Twelve strictly correlated electrons in an exponential dot

In the continuous plane, twelve electrons have a density ρ ∝ exp(−2r). Pairs at distance d repel with w = 1/d. V is the least mean repulsion of any plan, a joint distribution of the 12 positions with density ρ.

Bounds on V are rounded outwards (lower ones down, upper ones up), and percentages come from the printed numbers.

A first bound uses only ∫r²ρ = 12·1.5 = 18. As Σ_{i<j} d² = 12Σ|r_i|² − |Σr_i|², the mean d² of the 66 pairs is at most (2/11)·18 ≈ 3.27, and since w is falling and convex in d², V is at least 66 times w at that d²: V ≥ 36.4.

Upper bounds. The mean number N(r) within r is 1, 2, … at r = 0.239, 0.366, 0.481, 0.594, 0.712, 0.839, 0.980, 1.14, 1.35, 1.62, 2.06. Cut ρ into 2400 thin annuli of equal weight, deal them into 200 equally likely configurations, optimize each one's angles and rotate it at random. Placing electrons at N(r) = t, 1 + t, 2 + t, … for 0 < t < 1 gives V ≤ 56.5417, the zigzag t, 2 − t, 2 + t, 4 − t, 4 + t, … gives 56.3335, and annealing the deal gives 56.2628 (6 s).

Lower bounds. Suppose w ≥ g = u(r) + u(r′) + Σ_{l≤L} K_l(r, r′) cos lθ at all radii and mutual angles θ, where each kernel K_l is positive semidefinite. Summed over all pairs and self-pairs, its term is a sum of squared multipole moments, which average at least those of ρ (zero for l > 0). So V ≥ 11∫ρu + ½∬ρρK₀ − ½Σ∫ρK_l(r, r). A semidefinite program finds g in 20 radial splines, and interval arithmetic checks it everywhere, lowering it slightly where needed. Gaps to the best plan are relative to its repulsion:
L | unknowns | V ≥ | gap | time | g at r = r′ = 0.84
0 | 210 | 42.3668 | 25% | 3 s | 0.595
1 | 420 | 52.3107 | 7.0% | 5 s | 0.834 + 0.329 cos θ
2 | 630 | 55.1916 | 1.9% | 6 s | 0.968 + 0.515 cos θ + 0.142 cos 2θ
3 | 840 | 56.0518 | 0.38% | 9 s | 1.049 + 0.637 cos θ + 0.231 cos 2θ + 0.064 cos 3θ
4 | 1050 | 56.2337 | 0.052% | 14 s | 1.092 + 0.704 cos θ + 0.282 cos 2θ + 0.100 cos 3θ + 0.025 cos 4θ
6 | 1470 | 56.2429 | 0.035% | 25 s | 1.106 + 0.725 cos θ + 0.301 cos 2θ + 0.114 cos 3θ + 0.034 cos 4θ + 0.006 cos 5θ
8 | 1890 | 56.2445 | 0.033% | 37 s | 1.105 + 0.724 cos θ + 0.300 cos 2θ + 0.114 cos 3θ + 0.034 cos 4θ + 0.006 cos 5θ + 0.001 cos 6θ
Terms of g under 0.0005 in size are left out.

So 56.2445 ≤ V ≤ 56.2628. What follows is uncertified.

The bound's derivative approximates the Kantorovich potential v = δV/δρ; a trap −v would balance the repulsion. The last three columns are averages over the best plan, for an electron at r and for the count within r:
r | N(r) | ρ | v − v(3) | r² × outward force | distance to nearest neighbour | count's variance
0.097 | 0.20 | 6.3 | 12.4 | 0.03 | 0.47 | 0.16
0.18 | 0.61 | 5.3 | 12.0 | 0.19 | 0.45 | 0.24
0.34 | 1.79 | 3.9 | 10.9 | 0.93 | 0.47 | 0.42
0.48 | 2.99 | 2.9 | 9.77 | 1.94 | 0.51 | 0.17
0.62 | 4.22 | 2.2 | 8.60 | 3.12 | 0.56 | 0.53
0.76 | 5.39 | 1.7 | 7.50 | 4.31 | 0.63 | 0.42
0.92 | 6.59 | 1.2 | 6.36 | 5.61 | 0.70 | 0.40
1.1 | 7.75 | 0.85 | 5.24 | 6.90 | 0.79 | 0.50
1.3 | 8.79 | 0.57 | 4.20 | 8.08 | 0.90 | 0.18
1.7 | 10.24 | 0.25 | 2.61 | 9.53 | 1.1 | 0.38
2.4 | 11.43 | 0.063 | 0.891 | 10.68 | 1.6 | 0.24
3 | 11.79 | 0.019 | 0 | 11.03 | 2.1 | 0.17

How closely the rounded series for g follow w at r = r′ = 0.84 (rounded and not yet lowered, they can slightly exceed it):
θ | w | L = 1 | L = 2 | L = 4 | L = 8
15° | 4.560 | 1.152 | 1.588 | 2.099 | 2.163
30° | 2.300 | 1.119 | 1.485 | 1.830 | 1.859
45° | 1.555 | 1.067 | 1.332 | 1.494 | 1.498
60° | 1.190 | 0.999 | 1.155 | 1.191 | 1.190
75° | 0.978 | 0.919 | 0.978 | 0.972 | 0.975
90° | 0.842 | 0.834 | 0.826 | 0.835 | 0.838
105° | 0.750 | 0.749 | 0.712 | 0.749 | 0.750
120° | 0.687 | 0.670 | 0.640 | 0.687 | 0.688
150° | 0.616 | 0.549 | 0.593 | 0.611 | 0.615
180° | 0.595 | 0.505 | 0.595 | 0.595 | 0.596

Each program's dual is a relaxed pair distribution. In any plan 12 + 2⟨Σ_{i<j} cos lθ⟩ is a mean square, but these distributions need to keep it nonnegative only for l ≤ L:
l | L = 1 | L = 2 | L = 4 | L = 8 | plan
1 | 0.1 | 0.4 | 0.2 | 0.1 | 0.002
2 | −110 | 0.4 | 1.8 | 2.1 | 2.3
3 | 41 | −91 | 0.4 | 0.2 | 0.01
4 | 117 | 56 | 10 | 11 | 12
5 | −32 | 11 | −11 | 0.4 | 0.02
6 | −68 | 79 | 52 | 41 | 44

Some of the plan's configurations, as radii and angles from the outermost, with their repulsion before rounding:
3.4 at 0°, 1.5 at 163°, 1.4 at 242°, 1.3 at 89°, 1.2 at 312°, 1.1 at 22°, 0.63 at 200°, 0.59 at 134°, 0.52 at 268°, 0.45 at 64°, 0.42 at 343°, 0.068 at 185°: repulsion 55.8
2.8 at 0°, 1.6 at 149°, 1.5 at 237°, 1.2 at 76°, 1.1 at 306°, 0.95 at 12°, 0.73 at 191°, 0.62 at 127°, 0.56 at 255°, 0.40 at 58°, 0.36 at 329°, 0.12 at 182°: repulsion 56.2
2.4 at 0°, 1.9 at 173°, 1.4 at 261°, 1.3 at 91°, 0.95 at 323°, 0.91 at 29°, 0.77 at 208°, 0.74 at 144°, 0.49 at 270°, 0.45 at 81°, 0.29 at 353°, 0.16 at 180°: repulsion 56.4
2.3 at 0°, 1.8 at 139°, 1.7 at 241°, 1.1 at 69°, 1.0 at 305°, 0.87 at 187°, 0.81 at 8°, 0.68 at 125°, 0.60 at 249°, 0.34 at 61°, 0.29 at 319°, 0.19 at 181°: repulsion 56.5
2.1 at 0°, 2.1 at 157°, 1.5 at 258°, 1.2 at 79°, 0.90 at 317°, 0.89 at 201°, 0.79 at 20°, 0.78 at 137°, 0.54 at 259°, 0.40 at 78°, 0.23 at 338°, 0.22 at 180°: repulsion 56.5